Foreseeing from small pieces where a 2-RDM bound needs help: three Ge–H σ bonds of germane with its Ge–H5 bond stretched to 2.60 Å

Germane (GeH₄, SMILES [GeH4]), with its Ge–H5 bond stretched from 1.48 to 2.60 Å. Bond lengths in Å: Ge–H3, Ge–H4 1.48. We keep 6 electrons in 6 localized RHF/def2-SVP orbitals, and freeze the other 30. Filled in the mean field: 1 = σ(Ge–H3), 2 = σ(Ge–H4), 3 = σ(Ge–H5). Empty: 4 = σ*(Ge–H5), 5 = σ*(Ge–H3), 6 = σ*(Ge–H4).

H = Σ h_pq E_pq + ½ Σ (pq|rs)(E_pq E_rs − δ_qr E_ps), where E_pq = a_p†a_q + b_p†b_q, and a and b annihilate up and down electrons. Our bounds are for this finite model, defined by these rounded integrals, with h_pq = h_qp, (pq|rs) = (qp|rs) = (rs|pq) and all others zero. Repulsion integrals under 10 were replaced by their mean field. All energies are in millihartree.
h11 = −2137, h22 = −2137, h33 = −1620, h44 = −1549, h55 = −1489, h66 = −1489, h12 = −79, h13 = −43, h14 = −33, h15 = −44, h16 = −63, h23 = −43, h24 = −33, h25 = −63, h26 = −45, h34 = −176, h35 = −55, h36 = −55, h45 = −29, h46 = −29, h56 = −71
(11|11) = 577, (11|22) = 269, (11|33) = 215, (11|44) = 261, (11|55) = 485, (11|66) = 288, (22|22) = 577, (22|33) = 215, (22|44) = 261, (22|55) = 288, (22|66) = 485, (33|33) = 408, (33|44) = 368, (33|55) = 227, (33|66) = 227, (44|44) = 371, (44|55) = 267, (44|66) = 267, (55|55) = 452, (55|66) = 297, (66|66) = 452
(14|14) = 15, (15|15) = 113, (16|16) = 17, (24|24) = 15, (25|25) = 17, (26|26) = 113, (34|34) = 121, (35|35) = 11, (36|36) = 11, (45|45) = 17, (46|46) = 17, (56|56) = 18
(11|14) = −10, (11|15) = −85, (11|25) = 36, (11|26) = 39, (11|34) = 62, (11|35) = 34, (11|46) = −18, (11|56) = 22, (22|15) = 39, (22|16) = 36, (22|24) = −10, (22|26) = −85, (22|34) = 62, (22|36) = 34, (22|45) = −18, (22|56) = 22, (33|13) = 10, (33|14) = 22, (33|15) = 26, (33|23) = 10, (33|24) = 22, (33|26) = 26, (33|34) = −71, (33|45) = 19, (33|46) = 19, (44|14) = 13, (44|15) = 32, (44|24) = 13, (44|26) = 32, (44|34) = −37, (44|45) = 10, (44|46) = 10, (55|15) = −72, (55|25) = 23, (55|26) = 36, (55|34) = 61, (55|35) = 25, (55|46) = −10, (55|56) = 13, (66|15) = 36, (66|16) = 23, (66|26) = −72, (66|34) = 61, (66|36) = 25, (66|45) = −10, (66|56) = 13
(12|15) = 10, (12|26) = 10, (13|15) = 14, (14|45) = 13, (15|16) = 10, (15|34) = 11, (16|56) = 12, (23|26) = 14, (24|46) = 13, (25|26) = 10, (25|56) = 12, (26|34) = 11, (34|35) = 13, (34|36) = 13, (35|45) = 10, (36|46) = 10

We want to raise a lower bound on the energy E of the lowest singlet. In a large molecule, trying every condition would be too slow. Can small pieces of it, as in the method of increments, tell us which to add? The variational 2-RDM (two-electron reduced density matrix) lower bound, or bootstrap, is a semidefinite program. Its unknowns are the one- and two-body moments (expectation values), and it minimizes ⟨H⟩ under conditions that the true state meets. The moments that it finds, the minimizer, need not be those of any state. They can be taken real, and averaged over spin rotations. We start with the sum rules ⟨N⟩ = 6, ⟨E_pq N⟩ = 6⟨E_pq⟩ and ⟨S²⟩ = 0, and with ⟨O†O⟩ ≥ 0 for every O that removes two electrons (the P condition), adds two (Q) or moves one (G). At each step we try several further conditions, and keep the cheapest that gains at least half as much as the best.

For orbital 1, say, α1 = a1†a1, β1 = b1†b1, α1′ = 1 − α1, n1 = E11, m1 = 2 − n1, S1 is its spin, and z1 and d1 project on zero and double occupation. A configuration lists the number of electrons in each orbital. The upper bound comes from a trial state, here the lowest singlet eigenvector, at −7490.411. Its main configurations, with their weights rounded down, are 222000 89.3%, 220200 7.9%, 202002 0.74%, 022020 0.74%, 220110 0.27%, 220101 0.27%. Numbers are computed in floating point unless they are called proved. Proved bounds are rounded outwards. Unproved energies and gains can be off by 1 in their last digit, as we round them so that they add up. Working uses the printed numbers, an expectation value given without working uses the unrounded moments, and a 0 may be a small number rounded.

We group each empty orbital with the filled one with which it has the largest exchange integral (pq|pq), which gives {1,5}, {2,6} and {3,4}. A piece is a few of these groups, with the other orbitals frozen at their mean-field occupations. P, Q and G are exact for two electrons or two holes, so the error starts with pairs of groups. We compare them with the lowest singlet of each such piece that has two to four empty orbitals.
piece | filled orbitals | largest integral that excites both | gap
{1,2,5,6} | σ(Ge–H3) and σ(Ge–H4) | none | 0.231
{1,3,4,5} | σ(Ge–H3) and σ(Ge–H5) | (15|34) = 11 | 0.420
{2,3,4,6} | σ(Ge–H4) and σ(Ge–H5) | (26|34) = 11 | 0.420
If these errors simply added, the whole bound's would be 1.071.

Step 1. P, Q and G give −7492.713, which leaves a gap of 2.302. We show a few of the moments, rounded, in units of 10⁻⁴. We mostly pick ones that differ a lot from the trial state's, or that a test below depends on.
moment | meaning | trial state | minimizer
d5 | σ*(Ge–H3) doubly occupied | 85 | 99
m1m2 | holes in σ(Ge–H3) times holes in σ(Ge–H4) | 5 | 161
m1n4 | holes in σ(Ge–H3) times electrons in σ*(Ge–H5) | 54 | 226
m2n4 | holes in σ(Ge–H4) times electrons in σ*(Ge–H5) | 54 | 226
E51² | a pair from σ(Ge–H3) to σ*(Ge–H3) | −1802 | −1863
E62² | a pair from σ(Ge–H4) to σ*(Ge–H4) | −1803 | −1864
E54m2 | an electron from σ*(Ge–H5) to σ*(Ge–H3), times holes in σ(Ge–H4) | 7 | −99
Against the trial state, the minimizer changes the terms of H that move no electrons by +4.18. Among the others, it saves most on moving a pair from σ(Ge–H3) to σ*(Ge–H3) (−0.69), then a pair from σ(Ge–H4) to σ*(Ge–H4) (−0.69), then two electrons from σ(Ge–H4) and σ(Ge–H5) to σ*(Ge–H5) and σ*(Ge–H4) (−0.56).
With K = n4 + n5 + n6 electrons excited, ⟨K(K − 1)⟩/⟨K⟩ would be 1 for double excitations alone. It is 1.05 in the trial state and 1.45 in the minimizer, whose excitations come in larger bunches.

To find the numbered tests, we scan thousands of simple inequalities at the minimizer, and pick a few that it breaks, favouring short ones with a large estimated gain.

Erdahl's T2 condition is ⟨O†O + OO†⟩ ≥ 0 for any sum O of products of a creator followed by two annihilators. The three-body terms cancel.
(1) This tests the amplitude for moving a pair from σ(Ge–H3) to σ(Ge–H4) with the T2 operators u = E21a5, v = E12a5 and w = E21a4, writing (u,v) for ⟨u†v + vu†⟩.
(u,u) = ⟨m1 − ½ m1m2 − ½ m1n5 + ½ m2n5 − 2 S1·S2⟩ = 214 − ½(161) − ½(390) + ½(147) − 2(−1) = 14
(v,v) = ⟨m2 − ½ m1m2 + ½ m1n5 − ½ m2n5 − 2 S1·S2⟩ = 214 − ½(161) + ½(390) − ½(147) − 2(−1) = 257
(w,w) = ⟨m1 − ½ m1m2 − ½ m1n4 + ½ m2n4 − 2 S1·S2⟩ = 214 − ½(161) − ½(226) + ½(226) − 2(−1) = 135.5
(u,v) = ⟨E21²⟩ = 81
(u,w) = ⟨−½ E54m1 + ½ E54m2⟩ = −½(18) + ½(−99) = −58.5
(v,w) = 0
For O = 3u − v + w, (O,O) = 9(14) + 257 + 135.5 − 6(81) + 6(−58.5) − 2(0) = −318.5, which is impossible. The trial state gives 484.

(2) This tests the amplitude for moving an electron from σ*(Ge–H5) to σ*(Ge–H3) with the T2 operators u = b5†a2a5, v = b4†a2a5 and w = b5†a2a4.
(u,u) = ⟨α2α5β5′ + α2′α5′β5⟩ = ⟨½ n5 − d5 + ⅔ S2·S5⟩ = ½(233) − 99 + ⅔(−1) ≈ 16.8
(v,v) = ⟨α2β4′α5 + α2′β4α5′⟩ = ⟨½ n5 + ¼ m2n4 − ¼ m2n5 − ¼ n4n5 + ⅓ S2·S4 + ⅓ S2·S5 + ⅓ S4·S5⟩ = ½(233) + ¼(226) − ¼(147) − ¼(222) + ⅓(−2) + ⅓(−1) + ⅓(−24) ≈ 72
(w,w) = ⟨α2α4β5′ + α2′α4′β5⟩ = ⟨½ n4 − ¼ m2n4 + ¼ m2n5 − ¼ n4n5 + ⅓ S2·S4 + ⅓ S2·S5 + ⅓ S4·S5⟩ = ½(1768) − ¼(226) + ¼(147) − ¼(222) + ⅓(−2) + ⅓(−1) + ⅓(−24) ≈ 800
(u,v) = ⟨b5†b4α2′ − b5†b4α5⟩ = ⟨−½ E54n5 + ⅓ E54m2 − ⅙ E52E24⟩ = −½(26) + ⅓(−99) − ⅙(−45) = −38.5
(u,w) = ⟨a5†a4 − a5†a4α2′ − a5†a4β5⟩ = ⟨½ E54 − ½ E54n5 − ⅙ E54m2 − ⅙ E52E24⟩ = ½(242) − ½(26) − ⅙(−99) − ⅙(−45) = 132
(v,w) = ⟨−a5†b5†b4a4⟩ = ⟨−½ E54²⟩ = −½(144) = −72
For O = 7u + 2v − w, (O,O) = 49(16.8) + 4(72) + 800 + 28(−38.5) − 14(132) − 4(−72) ≈ −727, which is impossible. The trial state gives 563.

T1 is like T2, but for products of three annihilators. Braces limit O to some orbitals. Doublet or quartet limits O to that spin. We can ask that a few orbitals have a positive reduced density matrix, with only the electron numbers and spins that the other orbitals can complete. Its higher moments are new unknowns, shared with any other condition on those orbitals.
A condition's cost is its number of Lagrange multipliers: one for an equation or inequality, and r(r + 1)/2 for each spin block with r rows, which makes 2034 for P, Q and G. Its gain is the rise in the bound when we add it and solve again. Its gain in its piece is defined in the same way, for the piece made of its own orbitals, with the conditions kept so far that lie there.
condition | cost | gain in its piece | gain
T1 on {1,3,4,5} | 220 | 0.415 | 0.400
T1 on {2,3,4,6} | 220 | 0.415 | 0.401
quartet T2 on {1,2,5,6} | 300 | 0.226 | 0.240
quartet T2 on {2,3,4,6} | 300 | 0.415 | 0.355
density matrix of {1,2,5,6} | 860 | 0.231 | 0.927
density matrix of {1,3,4,5} | 860 | 0.420 | 0.561
We keep the density matrix of {1,2,5,6}, and the gap falls to 1.375.

Step 2.
moment | meaning | trial state | minimizer
d6 | σ*(Ge–H4) doubly occupied | 85 | 94
m1m3 | holes in σ(Ge–H3) times holes in σ(Ge–H5) | 41 | 182
m2m3 | holes in σ(Ge–H4) times holes in σ(Ge–H5) | 41 | 181
E51² | a pair from σ(Ge–H3) to σ*(Ge–H3) | −1802 | −1844
E65n4 | an electron from σ*(Ge–H3) to σ*(Ge–H4), times electrons in σ*(Ge–H5) | 34 | −46
⟨K(K − 1)⟩/⟨K⟩ is 1.31, against 1.05 in the trial state.

The negative eigenvalues of the whole T1 matrix, over spin orbitals, add up to −1045 in those units, with most weight on products of the orbitals 145 (10%), 246 (10%), 236 (8%) and 135 (8%). Those of T2 add up to −4180, led by 3†15 (4%), 3†26 (4%), 4†35 (4%) and 4†36 (4%).

(3) This tests the amplitude for moving an electron from σ*(Ge–H3) to σ*(Ge–H4) with the T2 operators u = b6†a4a6, v = b6†a3a6 and w = b6†a4a5.
(u,u) = ⟨α4α6β6′ + α4′α6′β6⟩ = ⟨½ n6 − d6 + ⅔ S4·S6⟩ = ½(226) − 94 + ⅔(−22) ≈ 4.3
(v,v) = ⟨α3α6β6′ + α3′α6′β6⟩ = ⟨½ n6 − d6 + ⅔ S3·S6⟩ = ½(226) − 94 + ⅔(−4) ≈ 16.3
(w,w) = ⟨α4α5β6′ + α4′α5′β6⟩ = ⟨½ n6 + ¼ n4n5 − ¼ n4n6 − ¼ n5n6 + ⅓ S4·S5 + ⅓ S4·S6 + ⅓ S5·S6⟩ = ½(226) + ¼(200) − ¼(200) − ¼(20) + ⅓(−22) + ⅓(−22) + ⅓(−2) ≈ 93
(u,v) = ⟨a4†a3α6 − a4†a3β6⟩ = ⟨−⅙ E43n6 − ⅓ E63E46⟩ = −⅙(−2) − ⅓(−24) ≈ 8.3
(u,w) = ⟨a6†a5α4 − a6†a5β6⟩ = ⟨−½ E65n6 + ⅙ E65n4 − ⅙ E45E64⟩ = −½(20) + ⅙(−46) − ⅙(63) ≈ −28.2
(v,w) = ⟨a4†a5†a6a3⟩ = ⟨⅙ E43E56 − ⅙ E53E46⟩ = ⅙(5) − ⅙(−46) = 8.5
For O = 4u − 2v + w, (O,O) = 16(4.3) + 4(16.3) + 93 − 16(8.3) + 8(−28.2) − 4(8.5) ≈ −165, which is impossible. The trial state gives 89.

T2′ extends T2 by letting each of its two squares add its own single annihilators, on any of the same orbitals, to O.
condition | cost | gain in its piece | gain
T1 on {1,2,5,6} | 220 | 0.000 | 0.000
T1 on {1,3,4,5} | 220 | 0.415 | 0.199
quartet T2 on {2,3,4,6} | 300 | 0.415 | 0.211
density matrix of {1,3,4,5} | 860 | 0.420 | 0.365
T2′ on {2,3,4,6} | 2928 | 0.420 | 0.265
We keep T1 on {1,3,4,5}, and the gap falls to 1.176.

Step 3.
moment | meaning | trial state | minimizer
z2 | σ(Ge–H4) empty | 87 | 95
m2m3 | holes in σ(Ge–H4) times holes in σ(Ge–H5) | 41 | 190
m2n4 | holes in σ(Ge–H4) times electrons in σ*(Ge–H5) | 54 | 207
E21 | an electron from σ(Ge–H3) to σ(Ge–H4) | 20 | 36
E42E63 | electrons from σ(Ge–H4) to σ*(Ge–H5) and from σ(Ge–H5) to σ*(Ge–H4) | 208 | 427
⟨K(K − 1)⟩/⟨K⟩ is 1.26, against 1.05 in the trial state.

(4) This tests the amplitude for moving an electron from σ(Ge–H4) to σ(Ge–H5) with the T2 operators u = b1†a1a2, v = b2†a1a2 and w = b3†a1a2.
(u,u) = ⟨α1β1′α2 + α1′β1α2′⟩ = ⟨½ m1 − z1 + ⅔ S1·S2⟩ = ½(198) − 92 + ⅔(−2) ≈ 5.7
(v,v) = ⟨α1α2β2′ + α1′α2′β2⟩ = ⟨½ m2 − z2 + ⅔ S1·S2⟩ = ½(206) − 95 + ⅔(−2) ≈ 6.7
(w,w) = ⟨α1α2β3′ + α1′α2′β3⟩ = ⟨½ m3 + ¼ m1m2 − ¼ m1m3 − ¼ m2m3 + ⅓ S1·S2 + ⅓ S1·S3 + ⅓ S2·S3⟩ = ½(1794) + ¼(14) − ¼(120) − ¼(190) + ⅓(−2) + ⅓(−6) + ⅓(−8) ≈ 818
(u,v) = ⟨−b2†b1 + b2†b1α1′ + b2†b1α2′⟩ = ⟨−½ E21 + ½ m2E21 + ½ E21m1⟩ = −½(36) + ½(15) + ½(15) = −3
(u,w) = ⟨−b3†b1 + b3†b1α1′ + b3†b1α2′⟩ = ⟨−½ E31 + ½ E31m1 + ⅓ E31m2 − ⅙ E32E21⟩ = −½(124) + ½(15) + ⅓(7) − ⅙(11) = −54
(v,w) = ⟨−b3†b2 + b3†b2α1′ + b3†b2α2′⟩ = ⟨−½ E32 + ½ E32m2 + ⅓ E32m1 − ⅙ E31E12⟩ = −½(132) + ½(15) + ⅓(2) − ⅙(12) ≈ −60
For O = 8u + 8v + w, (O,O) = 64(5.7) + 64(6.7) + 818 + 128(−3) + 16(−54) + 16(−60) ≈ −596, which is impossible. The trial state gives 180.

condition | cost | gain in its piece | gain
T1 on {2,3,4,6} | 220 | 0.415 | 0.212
quartet T2 on {1,2,5,6} | 300 | 0.000 | 0.000
quartet T2 on {2,3,4,6} | 300 | 0.415 | 0.239
density matrix of {1,3,4,5} | 860 | 0.005 | 0.166
T2′ on {1,3,4,5} | 2928 | 0.005 | 0.070
We keep T1 on {2,3,4,6}, and the gap falls to 0.964.

Step 4.
moment | meaning | trial state | minimizer
d6 | σ*(Ge–H4) doubly occupied | 85 | 91
m1m3 | holes in σ(Ge–H3) times holes in σ(Ge–H5) | 41 | 119
m2m3 | holes in σ(Ge–H4) times holes in σ(Ge–H5) | 41 | 119
E21 | an electron from σ(Ge–H3) to σ(Ge–H4) | 20 | 38
E65n4 | an electron from σ*(Ge–H3) to σ*(Ge–H4), times electrons in σ*(Ge–H5) | 34 | −34
Against the trial state, the minimizer changes the terms of H that move no electrons by +2.19. Among the others, it saves most on moving an electron from σ(Ge–H3) to σ(Ge–H4) (−0.28), then a pair from σ(Ge–H4) to σ*(Ge–H4) (−0.21), then a pair from σ(Ge–H3) to σ*(Ge–H3) (−0.21).

The negative eigenvalues of T1 add up to −724, led by 246 (11%), 145 (11%), 135 (9%) and 236 (9%). Those of T2 add up to −2681, led by 3†26 (4%), 3†15 (4%), 4†34 (3%) and 4†15 (3%).

(5) This tests the amplitude for moving an electron from σ*(Ge–H3) to σ*(Ge–H4) with the T2 operators u = b6†a4a6, v = b5†a4a6 and w = b6†a4a5.
(u,u) = ⟨α4α6β6′ + α4′α6′β6⟩ = ⟨½ n6 − d6 + ⅔ S4·S6⟩ = 5
(v,v) = ⟨α4β5′α6 + α4′β5α6′⟩ = ⟨½ n5 − ¼ n4n5 + ¼ n4n6 − ¼ n5n6 + ⅓ S4·S5 + ⅓ S4·S6 + ⅓ S5·S6⟩ = 91
(w,w) = ⟨α4α5β6′ + α4′α5′β6⟩ = ⟨½ n6 + ¼ n4n5 − ¼ n4n6 − ¼ n5n6 + ⅓ S4·S5 + ⅓ S4·S6 + ⅓ S5·S6⟩ = 91
(u,v) = ⟨b6†b5 − b6†b5α4 − b6†b5α6⟩ = ⟨½ E65 − ½ E65n6 − ⅓ E65n4 − ⅙ E45E64⟩ = 25
(u,w) = ⟨a6†a5α4 − a6†a5β6⟩ = ⟨−½ E65n6 + ⅙ E65n4 − ⅙ E45E64⟩ = −28
(v,w) = ⟨−a6†b6†b5a5⟩ = ⟨−½ E65²⟩ = −22
For O = 6u − v + w, (O,O) = 36(5) + 91 + 91 − 12(25) + 12(−28) − 2(−22) = −230, which is impossible. The trial state gives 162.

condition | cost | gain in its piece | gain
quartet T2 on {1,2,5,6} | 300 | 0.000 | 0.000
quartet T2 on {1,3,4,5} | 300 | 0.000 | 0.042
quartet T2 on {2,3,4,6} | 300 | 0.000 | 0.042
density matrix of {2,3,4,6} | 860 | 0.005 | 0.186
T2′ on {1,2,5,6} | 2928 | 0.000 | 0.000
The last addition has cut the gain of quartet T2 on {2,3,4,6} from 0.239 to 0.042. We keep the density matrix of {2,3,4,6}, and the gap falls to 0.778.

Step 5. The unit is now 10⁻⁵.
moment | meaning | trial state | minimizer
z2 | σ(Ge–H4) empty | 868 | 905
m1m3 | holes in σ(Ge–H3) times holes in σ(Ge–H5) | 409 | 1096
m1n4 | holes in σ(Ge–H3) times electrons in σ*(Ge–H5) | 535 | 1225
E21 | an electron from σ(Ge–H3) to σ(Ge–H4) | 204 | 362
E62² | a pair from σ(Ge–H4) to σ*(Ge–H4) | −18029 | −18201

(6) This tests the amplitude for moving an electron from σ(Ge–H4) to σ(Ge–H5) with the T2 operators u = b2†a2b5, v = b2†a1b5 and w = b2†a3b5.
(u,u) = ⟨α2β2′β5 + α2′β2β5′⟩ = ⟨½ m2 − z2 − ⅔ S2·S5⟩ = 84
(v,v) = ⟨α1β2′β5 + α1′β2β5′⟩ = ⟨½ m1 − ¼ m1m2 − ¼ m1n5 + ¼ m2n5 + ⅓ S1·S2 − ⅓ S1·S5 − ⅓ S2·S5⟩ = 122
(w,w) = ⟨β2′α3β5 + β2α3′β5′⟩ = ⟨½ m3 − ¼ m2m3 + ¼ m2n5 − ¼ m3n5 + ⅓ S2·S3 − ⅓ S2·S5 − ⅓ S3·S5⟩ = 8432
(u,v) = ⟨−a2†a1 + a2†a1β2′ + a2†a1β5⟩ = ⟨−½ E21 + ½ m2E21 + ⅓ E21n5 + ⅙ E51E25⟩ = −37
(u,w) = ⟨−a3†a2 + a3†a2β2′ + a3†a2β5⟩ = ⟨−½ E32 + ½ E32m2 + ⅓ E32n5 + ⅙ E52E35⟩ = −591
(v,w) = ⟨−a3†a1 + a3†a1β2′ + a3†a1β5⟩ = ⟨−½ E31 + ⅓ E31m2 + ⅓ E31n5 − ⅙ E32E21 + ⅙ E51E35⟩ = −627
For O = 8u + 6v + w, (O,O) = 64(84) + 36(122) + 8432 + 96(−37) + 16(−591) + 12(−627) = −2332, which is impossible. The trial state gives 3733.

condition | cost | gain in its piece | gain
quartet T2 on {1,2,5,6} | 300 | 0.000 | 0.000
quartet T2 on {1,3,4,5} | 300 | 0.000 | 0.042
T2′ on {1,3,4,5} | 2928 | 0.005 | 0.079
T2′ on {2,3,4,6} | 2928 | 0.000 | 0.000
We keep quartet T2 on {1,3,4,5}, and the gap falls to 0.736.

Step 6. The unit is now 10⁻⁴.
moment | meaning | trial state | minimizer
z1 | σ(Ge–H3) empty | 87 | 91
m1m3 | holes in σ(Ge–H3) times holes in σ(Ge–H5) | 41 | 124
m1n4 | holes in σ(Ge–H3) times electrons in σ*(Ge–H5) | 54 | 137
E21 | an electron from σ(Ge–H3) to σ(Ge–H4) | 20 | 37
E62² | a pair from σ(Ge–H4) to σ*(Ge–H4) | −1803 | −1822

The negative eigenvalues of T1 add up to −458, led by 246 (10%), 145 (9%), 135 (8%) and 134 (7%). Those of T2 add up to −1614, led by 3†15 (4%), 3†26 (4%), 4†34 (3%) and 1†34 (3%).

(7) This tests the amplitude for moving an electron from σ(Ge–H3) to σ(Ge–H5) with the T2 operators u = b1†a1a6, v = b1†a2a6 and w = b1†a3a6.
(u,u) = ⟨α1β1′α6 + α1′β1α6′⟩ = ⟨½ m1 − z1 + ⅔ S1·S6⟩ = 8
(v,v) = ⟨β1′α2α6 + β1α2′α6′⟩ = ⟨½ m2 − ¼ m1m2 + ¼ m1n6 − ¼ m2n6 + ⅓ S1·S2 + ⅓ S1·S6 + ⅓ S2·S6⟩ = 12
(w,w) = ⟨β1′α3α6 + β1α3′α6′⟩ = ⟨½ m3 − ¼ m1m3 + ¼ m1n6 − ¼ m3n6 + ⅓ S1·S3 + ⅓ S1·S6 + ⅓ S3·S6⟩ = 835
(u,v) = ⟨−a2†a1 + a2†a1β1′ + a2†a1α6⟩ = ⟨−½ E21 + ½ E21m1 + ⅙ E21n6 − ⅙ E61E26⟩ = −4
(u,w) = ⟨−a3†a1 + a3†a1β1′ + a3†a1α6⟩ = ⟨−½ E31 + ½ E31m1 + ⅙ E31n6 − ⅙ E61E36⟩ = −58
(v,w) = ⟨−a3†a2 + a3†a2β1′ + a3†a2α6⟩ = ⟨−½ E32 + ⅓ E32m1 + ⅙ E32n6 − ⅙ E31E12 − ⅙ E62E36⟩ = −63
For O = 8u + 6v + w, (O,O) = 64(8) + 36(12) + 835 + 96(−4) + 16(−58) + 12(−63) = −289, which is impossible. The trial state gives 324.

condition | cost | gain in its piece | gain
quartet T2 on {1,2,5,6} | 300 | 0.000 | 0.000
quartet T2 on {2,3,4,6} | 300 | 0.000 | 0.000
density matrix of {1,3,4,5} | 860 | 0.005 | 0.146
T2′ on {1,3,4,5} | 2928 | 0.005 | 0.037
We keep the density matrix of {1,3,4,5}, and the gap falls to 0.590.

At five of the six steps, a condition with the largest gain in its piece also gained most in the whole. But at three of those steps it shared that largest gain with one that did worse in the whole. These six additions cost 3320. Leaving out each addition in turn would lose 0.603, 0.000, 0.000, 0.188, 0.000 and 0.146. So quartet T2 on {1,3,4,5}, for one, could now be dropped. For comparison, P, Q and G would leave 0.250 with all of T1 at a cost of 2695, or 0.015 with all of T2′ at a cost of 30201.

For the conditions that we kept, the Lagrange multipliers write H as a constant plus terms with nonnegative expectation values (a sum-of-squares certificate, too long to print). Rounding them and the trial state, checking in exact arithmetic and rounding the result outwards proves −7491.003 ≤ E ≤ −7490.411.
Evaluating the certificate in the trial state shows where the remaining gap is, rounded so as to add up: 0.027 in P, 0.105 in Q, 0.205 in G, 0.070 in the density matrix of {1,2,5,6}, 0.091 in the density matrix of {2,3,4,6} and 0.092 in the density matrix of {1,3,4,5}. The other conditions have under 0.001 each.